A one-dimensional cluster A₂B₂ with contact forces

The real line holds two bosons A of mass 1 and two bosons B of mass 2. H = Σpᵢ²/2mᵢ + Σgᵢⱼδ(xᵢ − xⱼ) over six pairs (ħ = 1), where g(AA) = −1, g(AB) = −2 and g(BB) = −2. Is A₂B₂ stable, and where is the bottom E of its spectrum?

Decimal bounds, including those on the margin of stability, are rounded outwards (lower ones down, upper ones up). Percentages come from the printed bounds.

A pair of reduced mass μ has the cusp exp(−κ|x|), with κ = −μg: κ(AA) = 1 × 1/2 = 1/2, κ(AB) = 2 × 2/3 = 4/3 and κ(BB) = 2 × 1 = 2. So A₂ is bound at −½ × 1/2 × 1 = −1/4, AB is bound at −½ × 4/3 × 2 = −4/3 and B₂ is bound at −½ × 2 × 2 = −2.

Hall–Post: the internal kinetic energy is the sum of the pairs' relative ones with weights (mᵢ + mⱼ)/6, and each weight divides that pair's energy. That gives E ≥ −(1/4)/(1/3) − 4 × (4/3)/(1/2) − 2/(2/3) = −173/12 ≥ −14.4167.

Barta: E is at least the least Hψ/ψ of any positive ψ. The product ψ of the six cusps cancels every δ, and decays in each gap at the rate a = Σκ of the pairs spanning it. With vᵢ = −∂ᵢ ln ψ/mᵢ, the four orderings up to reflection have
ordering | a | v | Hψ/ψ = −Σ½mv² | probability
AABB | 19/6, 16/3, 14/3 | −19/6, −13/6, 1/3, 7/3 | −361/72 − 169/72 − 1/9 − 49/9 = −155/12 | 0.3182
ABAB | 19/6, 31/6, 14/3 | −19/6, −1, 1/2, 7/3 | −361/72 − 1 − 1/8 − 49/9 = −139/12 | 0.3284
ABBA | 19/6, 31/6, 19/6 | −19/6, −1, 1, 19/6 | −361/72 − 1 − 1 − 361/72 = −433/36 | 0.2420
BAAB | 14/3, 31/6, 14/3 | −7/3, −1/2, 1/2, 7/3 | −49/9 − 1/8 − 1/8 − 49/9 = −401/36 | 0.1114
The least value, in AABB, proves E ≥ −155/12 ≥ −12.9167. The probabilities go as 1/Πa, halved for ABBA and BAAB with no separate mirror image, and averaging with their unrounded values gives E ≤ −12.0655.

The v need not be a gradient. Squaring ∂ᵢ + mᵢvᵢ proves E ≥ −max Σ½mv² whenever the separation speeds of two neighbours, before and after their exchange, add up to at least −2g: 2 for AA, 4 for AB and 4 for BB. The optimum rounds to this, with v reversed and negated in mirror images.
ordering | v | Σ½mv²
AABB | −3.06, −2.06, 0.28, 2.28 | 12.0804
ABAB | −3.16, −1.09, 0.57, 2.4 | 12.10335
ABBA | −3.17, −1, 1, 3.17 | 12.0489
BAAB | −2.43, −0.5, 0.5, 2.43 | 12.0598
In AABB, for instance, AA has 2 × 1 = 2, AB has 2.34 + 1.66 = 4 with ABAB and BB has 2 × 2 = 4. Hence E ≥ −12.10335.

For an upper bound, let the rate in a gap depend freely on the two groups that it separates: a = 3.1 for A–AB₂, 4.7 for B–A₂B, 5.2 for A₂–B₂ and 5.2 for AB–AB.
ordering | probability, rounded to sum to 1 | v | Σ½mv² | contacts Σga
AABB | 0.3238 | −3.1, −2.1, 0.25, 2.35 | 12.60 | −3.1 − 10.4 − 9.4 = −22.9
ABAB | 0.3238 | −3.1, −1.05, 0.5, 2.35 | 11.56 | −6.2 − 10.4 − 9.4 = −26
ABBA | 0.2455 | −3.1, −1.05, 1.05, 3.1 | 11.82 | −6.2 − 10.4 − 6.2 = −22.8
BAAB | 0.1069 | −2.35, −0.5, 0.5, 2.35 | 11.30 | −9.4 − 5.2 − 9.4 = −24
The unrounded entries give E ≤ −12.0690, and sums of 3, 8 and 24 such functions, with identical particles told apart and then symmetrized, give −12.0718, −12.0731 and −12.0737 (0.89 s).

Against E ≤ −12.0737, relative gaps are 19% for Hall–Post, 7.0% for Barta and 0.036% for the unrounded v, whose bound is −12.0780 (10 ms). Uncertified, the optimum's multipliers (and the trial state) give probability 0.335 (0.329) to AABB, 0.320 (0.324) to ABAB and 0.241 (0.241) to ABBA, the trial state's three likeliest orderings, while ⟨δ⟩ is 1.58 (1.59) for AA, 2.13 (2.12) for AB and 2.77 (2.78) for BB.

The same bound on the fragments gives thresholds of at least −6.1981 for A + AB₂, at least −3.6219 for B + A₂B, −8/3 for AB + AB and −9/4 for A₂ + B₂. So A₂B₂ is stable, by at least 5.8756, or about 49% of |E|.